Two electrons in an oblate quantum dot

Two electrons in a trap with frequencies 1, 1 and 2 have the relative Hamiltonian H = p² + ¼[x² + y² + 4z²] + λ/r on ℝ³, in oscillator units, with λ = 2. E₁ ≤ E₂ ≤ … are its triplet levels that are even in z, with angular momentum 1 about that axis.

Bounds, including ρ, are rounded outwards (lower ones down, upper ones up). Gaps come from the printed numbers.

At λ = 0, the levels 2(i + ½) + (j + 1), with i even and j = 1, 3, …, begin with 3 at (0, 1), 5 at (0, 3), 7 at (0, 5), 7 at (2, 1) and 9 at (0, 7). The tangent 2/r ≥ 3/2.32 − r²/2.32³ takes 0.32033 off each squared trap frequency, leaving modes 1.9182 and 0.8244. So E₁ ≥ 3.901 from 1.2931 + 0.5 × 1.9182 + 2 × 0.8244 and E₂ ≥ 5.549 from 1.2931 + 0.5 × 1.9182 + 4 × 0.8244.

Trial functions are rᵏ Y(l, m = 1) exp(−0.35r²), with θ the angle from the z axis and |l| ≤ k ≤ D. H sends rᵏ to [l(l + 1) − k(k + 1)]rᵏ⁻² + λrᵏ⁻¹ + (1.4k + 2.1)rᵏ + (−0.24 + 0.75 cos²θ)rᵏ⁺², and between l = 1, 3 and 5, cos²θ has diagonal 1/5, 7/15, 19/39 and couplings √(8/175) and √(40/693).

Levels rise with λ, and if Eₙ₊₁ ≥ ρ, a state with mean η < ρ and variance σ² proves Eₙ ≥ η − σ²/(ρ − η). So start from E₅ ≥ 9, and raise λ while the Ritz value of E₄ (D = 28) stays under that.
λ | Ritz values just below η | η − σ²/(ρ − η) | from here on
2 | 4.06, 5.93, 7.81 | 7.9097 − (2.0×10⁻¹²)/(9 − 7.9097) | E₄ ≥ 7.909

At λ = 2, take ρ = 7.909. On the lowest three Ritz vectors, each negative eigenvalue μ of H − ρ against (H − ρ)² gives one of Lehmann's lower bounds ρ + 1/μ, from E₃ down. E₁'s gap is relative to its Coulomb shift 1.06.
D | functions | E₃ | E₂ | E₁ | σ² for E₁ | gap | time
4 | 6 | [5.63, 8.27] | [4.04, 6.20] | ≤ 4.082 | 0.13 | – | 6 ms
6 | 12 | [5.84, 7.90] | [4.05, 5.98] | [−11.76, 4.06] | 0.014 | 1492% | 8 ms
8 | 20 | [6.58, 7.83] | [5.909, 5.938] | [4.05766, 4.05798] | 0.0011 | 0.030% | 10 ms
12 | 42 | [7.780, 7.808] | [5.93338, 5.93354] | [4.0578761, 4.0578773] | 4.0×10⁻⁶ | 0.00011% | 20 ms
16 | 72 | [7.80697, 7.80720] | [5.93351690, 5.93351758] | [4.057877005, 4.057877009] | 9.8×10⁻⁹ | 3.8×10⁻⁷% | 40 ms
For E₁ alone, ρ = 5.549 would have served too. E₁'s trial state has weights 0.9290, 0.0670, 0.0038, 0.0002 in l = 1, 3, 5, 7, and under 0.0001 in each other l.